The Hartree–Fock weight in anthranilic acid, from energy moments

Anthranilic acid, C₇H₇NO₂, has the SMILES Nc1ccccc1C(=O)O, whose order numbers its heavy atoms. It is held planar, with these (y, z) in Å: N1 (−2.17, −0.46), C2 (−0.97, 0.18), C3 (−0.93, 1.60), C4 (0.28, 2.28), C5 (1.50, 1.59), C6 (1.48, 0.20), C7 (0.27, −0.52), C8 (0.28, −1.99), O9 (−0.70, −2.72), O10 (1.53, −2.53), H on N1 (−2.18, −1.47), H on N1 (−3.03, 0.06), H on O10 (1.39, −3.49). The other hydrogens lie on the outer bisectors, with C–H = 1.09 Å. Ĥ is the Coulomb Hamiltonian of 8 of its 12 valence π electrons (64 electrons in all are frozen) in 8 orbitals: π₃² π₄² π₅² π₆² of Hartree–Fock (RHF) in 6-31G, and the 4 virtual π combinations closest to the STO-3G space. Its rounded integrals define a finite-basis problem, not the continuum one. Energies are in mEh, with totals counted from E(RHF) = −473.165 Eh. The Fock levels are π₃ −484 (49% on O9), π₄ −450 (40% on N1), π₅ −355 (30% on C7), π₆ −294 (28% on C5), π₇ 155 (25% on C8), π₈ 240 (30% on C2), π₉ 295 (32% on C8) and π₁₀ 461. Percentages are uncertified weights of orbitals on atoms and, below, of vectors in excitations i → a of the RHF determinant (only the largest are listed).

ψ is the lowest of 1764 ¹A′ states (in Cs), with energy E₀. Bound w = |⟨Φ|ψ⟩|², for the RHF determinant Φ, from its Lanczos coefficients a_k (diagonal) and b_k, which encode its energy moments, and a sharp floor under the second level. Bounds are rounded outwards. Widths are taken from the printed bounds; other table entries, intermediate steps and diagnostics use unrounded values.

As exceptions, (V/D)², the share of the variance and the share of the slack come from the printed numbers.

The second ¹A′ level (67% π₆ → π₇), rounded down, is β = 166. A verified Cholesky factorization of Ĥ − β plus a rank-one term proves that only ψ lies below it (this step needs the whole matrix, and is not timed below). So w is Φ's whole weight below 166. These are the heaviest excitations in ψ, each with the norm V and mean energy D of its part of ĤΦ, and the first-order weight (V/D)² (all uncertified):
excitation | coupling V | energy D | (V/D)² | weight in ψ
π₅ π₆ → π₇ π₈ | 62 | 672 | 0.0085 | 0.0098
π₆² → π₈² | 61 | 653 | 0.0087 | 0.0087
π₅² → π₇² | 46 | 673 | 0.0047 | 0.0054
π₅ π₆ → π₈ π₉ | 50 | 799 | 0.0039 | 0.0043
π₃² → π₇ π₉ | 61 | 1287 | 0.0022 | 0.0042

Their V² make up 32% of the variance, b₁² = 221.26². With a₁ = 0, Cantelli's inequality gives w ≥ 166²/(166² + 221.26²) ≈ 0.360. Next, a₂ = 900.49, so the Ritz values are 450.245 ∓ √(450.245² + 221.26²) = −51.43 and 951.92. As E₀ is below the first, averaging (Ĥ − 951.92)² in Φ gives w ≤ (221.26² + 951.92²)/1003.35² ≈ 0.949 (Gauss). For the other side, the pivots of the Lanczos matrix minus β start from d₁ = −166, with d₂ = 900.49 − 166 + 221.26²/166 = 1029.4. Closing the chain with a* = β + b₂²/d₂ = 166 + 388.47²/1029.4 = 312.6 makes β an eigenvalue, with the levels −81.7, 166 and 1128.8 (Gauss–Radau) and the lowest eigenvector (1, −0.3691, 0.3637). No spectrum with these moments has less weight below β (Chebyshev–Markov–Stieltjes), so w ≥ 1/(1 + 0.3691² + 0.3637²) ≈ 0.788.

Repeating this for 10 steps (13 ms to find a_k and b_k), the lowest levels also enclose E₀ (Lehmann, Ritz). The last column uses the uncertified w = 0.92164:
k | a_k | b_k | d_k | a* | E₀ ≥ | E₀ ≤ | w ≥ | w ≤ | width/(1 − w)
1 | 0 | 221 | −166 | −129 | −295.0 | 0 | 0.360 | 1 | 8.2
2 | 900 | 388 | 1029 | 313 | −81.7 | −51.4 | 0.788 | 0.949 | 2.1
3 | 1359 | 653 | 1047 | 573 | −64.1 | −57.4 | 0.885 | 0.933 | 0.61
4 | 1636 | 776 | 1063 | 733 | −60.9 | −58.9 | 0.909 | 0.926 | 0.22
5 | 1981 | 910 | 1248 | 829 | −59.95 | −59.38 | 0.9175 | 0.9234 | 0.075
6 | 2203 | 991 | 1374 | 881 | −59.69 | −59.50 | 0.9203 | 0.9225 | 0.028
7 | 1931 | 997 | 1050 | 1113 | −59.620 | −59.550 | 0.92109 | 0.92204 | 0.012
8 | 2195 | 989 | 1082 | 1070 | −59.599 | −59.571 | 0.92139 | 0.92180 | 0.0052
9 | 2323 | 990 | 1253 | 948 | −59.5889 | −59.5793 | 0.92153 | 0.92170 | 0.0022
10 | 2242 | 1075 | 1294 | 1058 | −59.5854 | −59.5818 | 0.921596 | 0.921664 | 0.00087

At k = 3, 76% of the slack is in the lower bound, whose spectrum puts 0.064 at 166. The true second level has 7.2×10⁻⁵, and the heaviest excited levels have 0.0046 at 431 (19% π₆² → π₇²), 0.0062 at 500 (19% π₅² → π₇²) and 0.0067 at 572 (16% π₆² → π₈ π₉), uncertified. Lowering β to 53 or −14 would leave w ≥ 0.790 or 0.452. Knowing E₀ = −59.58 would give Eckart's w ≥ 166/225.58 ≈ 0.735, and Gordon's w ≤ 1/(1 + (59.58/221.26)²) ≈ 0.933, and then [0.900, 0.925] at k = 2, [0.9166, 0.9225] at k = 3 and [0.9202, 0.9220] at k = 4.